Ground-space overlaps and the gap of the q-deformed AKLT chain at q = 2

On an infinite chain with the spin-1 states |+⟩, |0⟩, |−⟩, Ω has amplitudes ⋯A(s₁)A(s₂)⋯, where
A(+) = [[0,5], [0,0]]
A(0) = [[1,0], [0,−4]]
A(−) = [[0,0], [−2,0]]
In H = Σhᵢ, each h projects 2 adjacent sites on the kernel of their density matrix in Ω. Bound the bulk gap Δ.

All bounds are rounded outwards (lower ones down, upper ones up). Percentages come from the printed bounds.

The entries of A(s₁)A(s₂) give the 2-site states that occur in Ω:
(1,1): −10|+−⟩ + |00⟩
(1,2): −20|+0⟩ + 5|0+⟩
(2,1): 8|0−⟩ − 2|−0⟩
(2,2): 16|00⟩ − 10|−+⟩
They span 4 of 9 dimensions. Products of length 2 span all 2×2 matrices and 3 sites have exactly 4 zero-energy states. So on any longer stretch those differ only by their end indices, and Ω is the infinite chain's only one.

Lower bounds. Let εₘ be the least nonzero level of m consecutive terms with open ends. Terms more than 1 apart commute, so their products are ≥ 0, and ‖h‖ ≤ 1. Squaring the block and adding its translates, as Knabe did, then gives Δ ≥ (mεₘ − 1)/(m − 1). Gosset and Mozgunov's weights j(m + 1 − j) on the terms give (25/21)(ε₄ − 1/5) at m = 4. A semidefinite program also finds a γ for which H² − γH splits into positive m-term pieces and positive distant products, so Δ ≥ γ.
m | largest matrix | εₘ ≥ | Knabe | Gosset–Mozgunov | unknowns in the program | γ | seconds
2 | 7 | 13/17 | 9/17 | 9/17 | 5 | 0.529 | 0.04
3 | 19 | 0.7040 | 0.556 | 0.561 | 59 | 0.6155 | 0.07
4 | 51 | 0.6763 | 0.5684 | 0.567 | 525 | 0.621015 | 0.3
5 | 141 | 0.6607 | 0.575 | 0.566 | – | not run | 0.06
6 | 393 | 0.6509 | 0.581 | 0.563 | – | not run | 0.4

The transfer map E(X) = ΣA(s)XA(s)ᵀ is [[1,25], [4,16]] on X₁₁,X₂₂ and −4 on X₁₂ (likewise transposed). From (x + 4)³(x − 21) = 0 its top eigenvalue is λ = 21, with left eigenvector L = diag(1, 5) and right R = diag(5, 4). The next in modulus is −4, so the correlation length is 0.603.

Inner products of n-site ground states are entries of Eⁿ, here block by block:
E²: [[101,425], [68,356]]; 16
E³: [[1801,9325], [1492,7396]]; −64
They fix δ = ‖G_XY G_YZ − G_XYZ‖, where G projects on the zero-energy states of adjacent stretches X, Y, Z. Following Fannes, Nachtergaele and Werner, cover the chain by blocks XY of m terms, s = |X| = |Z| sites apart. Each is at least εₘ(1 − G), and those projectors add up to an operator with gap at least 1 − 2δ. Averaging over the s placements gives Δ ≥ (s/m)εₘ(1 − 2δ):
2+1+2 sites: δ ≤ 0.226, Δ ≥ (2/2)·13/17·0.548 ≥ 0.419
2+2+2 sites: δ ≤ 0.0414, Δ ≥ (2/3)·0.7040·0.9172 ≥ 0.430
3+2+3 sites: δ ≤ 0.0366, Δ ≥ (3/4)·0.6763·0.9268 ≥ 0.470
3+3+3 sites: δ ≤ 0.00696, Δ ≥ (3/5)·0.6607·0.98608 ≥ 0.390
4+3+4 sites: δ ≤ 0.00695, Δ ≥ (4/6)·0.6509·0.9861 ≥ 0.427
Nachtergaele's martingale method instead sorts an excitation by the leftmost site Z at which it leaves the ground space. If YZ has n sites and m terms, X is infinite and δ√n < 1, then Δ ≥ εₘ(1 − δ√n)²/m:
∞+2+1 sites: δ ≤ 0.0395, δ√3 ≤ 0.069, Δ ≥ 13/17·0.931²/2 ≥ 0.331
∞+3+1 sites: δ ≤ 0.00755, δ√4 ≤ 0.016, Δ ≥ 0.7040·0.984²/3 ≥ 0.227
∞+4+1 sites: δ ≤ 0.00144, δ√5 ≤ 0.004, Δ ≥ 0.6763·0.996²/4 ≥ 0.167
∞+5+1 sites: δ ≤ 0.000274, δ√6 ≤ 0.001, Δ ≥ 0.6607·0.999²/5 ≥ 0.131
∞+6+1 sites: δ ≤ 0.000053, δ√7 ≤ 0.001, Δ ≥ 0.6509·0.999²/6 ≥ 0.108

One site has density matrix [[4,0,0], [0,13,0], [0,0,4]]/21. A single mode Σₓe^(ikx)(Oₓ − ⟨O⟩)Ω is orthogonal to Ω, so Δ is at most its energy f/S, where f and S are the Fourier sums over all x of ⟨O₀†HOₓ⟩ and of the connected Cₓ = ⟨O₀†Oₓ⟩. Leaving out each O that repeats a bound:
O | ⟨O⟩ | C₀, C₁, C₂ | f | k | S | Δ ≤
Sᶻ | 0 | 8/21, −100/441, 400/9261 | 0.29457 − 0.29457 cos k | π | 16/17 | 0.626
|+⟩⟨+| | 4/21 | 68/441, −16/441, 64/9261 | 0.1473 − (128/7497) cos k | π | 0.2438 | 0.675
|+⟩⟨0| | 0 | 13/21, −16/441, 64/9261 | 0.626 + 0.143 cos k | π | 253/357 | 0.682
|+⟩⟨−| | 0 | 4/21, 0, 0 | 2728/7497 − (128/7497) cos k | 0 | 4/21 | 650/357
|0⟩⟨+| | 0 | 4/21, −16/441, 64/9261 | 34100/157437 − (3200/157437) cos k | π | 100/357 | 373/441
|0⟩⟨0| | 13/21 | 104/441, 4/49, −16/1029 | 0.295 + 0.226 cos k | 2π/3 | 0.176 | 1.04
Optimizing a plane wave of one tensor that replaces the A's on 1, 2, 3, 4, 5 sites (8, 24, 72, 216, 648 parameters, 3 s) gives Δ ≤ 5797/9261, 0.621063, 0.621055, 0.621055, 0.621055 at k = π.

So 0.621015 ≤ Δ ≤ 0.621055, a width of 0.0064% of the upper bound. Overlapping blocks reach 76% of the upper bound, and the martingale method 53%.